Barta bounds for the 3dσ level of Be³⁺ beside an antiproton at R = 4

An electron in ℝ³ has H = −½Δ − 4/r_A + 1/r_B in atomic units, with A and B fixed 4 apart. With ξ = (r_A+r_B)/4 and η = (r_B−r_A)/4, 3dσ is f(ξ)g(η), where f has no node and g has 2 nodes. We enclose its energy E without any integral.

Bounds are rounded outwards (lower ones down, upper ones up). Gaps come from the printed bounds.

For E = −(1/8)p², 2r_Ar_B(H−E) acts on fg as the sum of
X = −(ξ²−1)∂² − 2ξ∂ + p²(ξ²−1) − 12ξ and Y = −(1−η²)∂² + 2η∂ + p²(1−η²) − 20η.
X's lowest eigenvalue α and Y's third β grow with p and cancel at 3dσ, so α + β ≥ 0 at some p proves E ≥ −(1/8)p². Barta's inequality, applied between the nodes, keeps them within the ranges of Xf/f and Yg/g for trial functions with the right numbers of nodes. These ratios have poles unless Xf and Yg vanish at the nodes.

From below, take p = 2.04, t = (ξ−1)/(ξ+1) in [0,1), and f = (ξ+1)^(1.942) e^(−2.04ξ)h(t). Then Xf/f has the term (4.08×2.942 − 12)ξ ≥ 0.00336, and the rest is −9.865 − 3.771t − [t(1−t)²h″ + (1 − 6.276t − 2.884t²)h′]/h. Put h = exp(∫v dt) with v = 0.536. That makes the rest
−10.401 − 0.695t + 2.120t² − 0.287t³,
whose turning and end values are −10.401 at t = 0, −10.460 at 0.17 and −9.263 at 1. Adding the ξ term's 0.00336, α ≥ −10.46.
Put g = (η−0.472)(η−0.906)exp(∫v dη) with v = ℓ + (η−0.472)(η−0.906)(0.209 − 0.158η), where ℓ ≈ 3.084 − 0.366η has the least degree that makes Yg vanish at 0.472 and 0.906. Then Yg/g = 4.162 − 20η − 4.162η² − (1−η²)(9.350 − 3.725η + 2.755η² − 1.619η³ + 0.410η⁴ − 0.135η⁵ + 0.025η⁶) + 2η(3.173 − 0.721η + 0.427η² − 0.158η³) − (−15.776 − 10.057η + 1.407η² − 1.271η³ + 0.632η⁴), the last bracket coming from differentiating the factor (η−0.472)(η−0.906). That is
10.588 + 0.129η − 0.417η² + 0.018η³ + 1.397η⁴ − 1.484η⁵ + 0.385η⁶ − 0.135η⁷ + 0.025η⁸,
whose turning and end values are 13.449 at η = −1, 10.519 at −0.37, 10.599 at 0.19, 10.595 at 0.43, 10.601 at 0.70 and 10.506 at 1. So β ≥ 10.50, α + β ≥ 0.04, and E ≥ −(1/8)(2.04)² ≥ −0.521. Here and below, coefficients are shown rounded, but each step and value uses the exact ones.

From above, take p = 1.9, and f = (ξ+1)^(2.157) e^(−1.9ξ)h(t). Then Xf/f has the term (3.8×3.157 − 12)ξ ≤ −0.0034, and the rest is −10.354 − 4.653t − [t(1−t)²h″ + (1 − 5.286t − 3.314t²)h′]/h. Put h = exp(∫v dt) with v = 0.541. That makes the rest
−10.895 − 2.086t + 2.378t² − 0.293t³,
whose turning and end values are −10.895 at t = 0, −11.380 at 0.48 and −10.895 at 1. Adding the ξ term's −0.0034, α ≤ −10.89.
Put g = (η−0.47)(η−0.905)exp(∫v dη) with v = ℓ + (η−0.47)(η−0.905)(0.245 − 0.632η), where ℓ ≈ 3.118 − 0.460η has the least degree that makes Yg vanish at 0.47 and 0.905. Then Yg/g = 3.61 − 20η − 3.61η² − (1−η²)(9.320 − 4.643η + 6.421η² − 6.449η³ + 2.589η⁴ − 1.408η⁵ + 0.399η⁶) + 2η(3.223 − 1.066η + 1.114η² − 0.632η³) − (−16.134 − 8.490η − 0.013η² − 2.718η³ + 2.528η⁴)
= 10.424 − 0.421η − 2.830η² + 6.751η³ + 0.040η⁴ − 5.041η⁵ + 2.189η⁶ − 1.408η⁷ + 0.399η⁸,
whose turning and end values are 10.341 at η = −1, 8.091 at −0.79, 10.438 at −0.06, 10.191 at 0.40, 10.443 at 0.81 and 10.103 at 1. So β ≤ 10.45, α + β ≤ −0.44, and E ≤ −(1/8)(1.9)² ≤ −0.451.

At p = 2.04, α's floor −10.46 becomes −13.64 without the coefficient 0.536. At p = 2.04, β's floor 10.50 becomes 6.60 with the node 0.472 at 0.422, −3.25 with the node 0.472 at 0.522, −47.80 with the node 0.906 at 0.856, −81.40 with the node 0.906 at 0.956, 10.22 without the coefficient 0.209 and 10.42 without the coefficient −0.158. Without (ξ+1)^(1.942), Xf/f would fall like −7.92ξ and give no bound.

Tuning p, the nodes and the polynomials in the two exponents, of the listed degrees in t and η, gives these bounds on E. It starts from a fit to the finite-difference results below. The slack is how far the floors lie under α and β at the true p.
degrees | lower | upper | gap/(−E) | slack under α, β | time
0, 2 | −0.686 | −0.275 | 81% | 3, 0.3 | 0.1 s
0, 3 | −0.678 | −0.406 | 53% | 3, 0.1 | 0.1 s
1, 4 | −0.515 | −0.482 | 6.5% | 0.03, 0.04 | 0.1 s
1, 5 | −0.513 | −0.491 | 4.3% | 0.03, 0.02 | 0.2 s
2, 6 | −0.5106 | −0.5072 | 0.67% | 0.008, 0.008 | 0.1 s
3, 8 | −0.50968 | −0.50911 | 0.11% | 0.0002, 0.002 | 0.2 s
4, 10 | −0.50958 | −0.50946 | 0.024% | 4×10⁻⁵, 0.0007 | 0.3 s

Finite differences, uncertified, give E ≈ −0.509530 and α = −β ≈ −10.53, with g vanishing at η ≈ 0.472 and 0.906.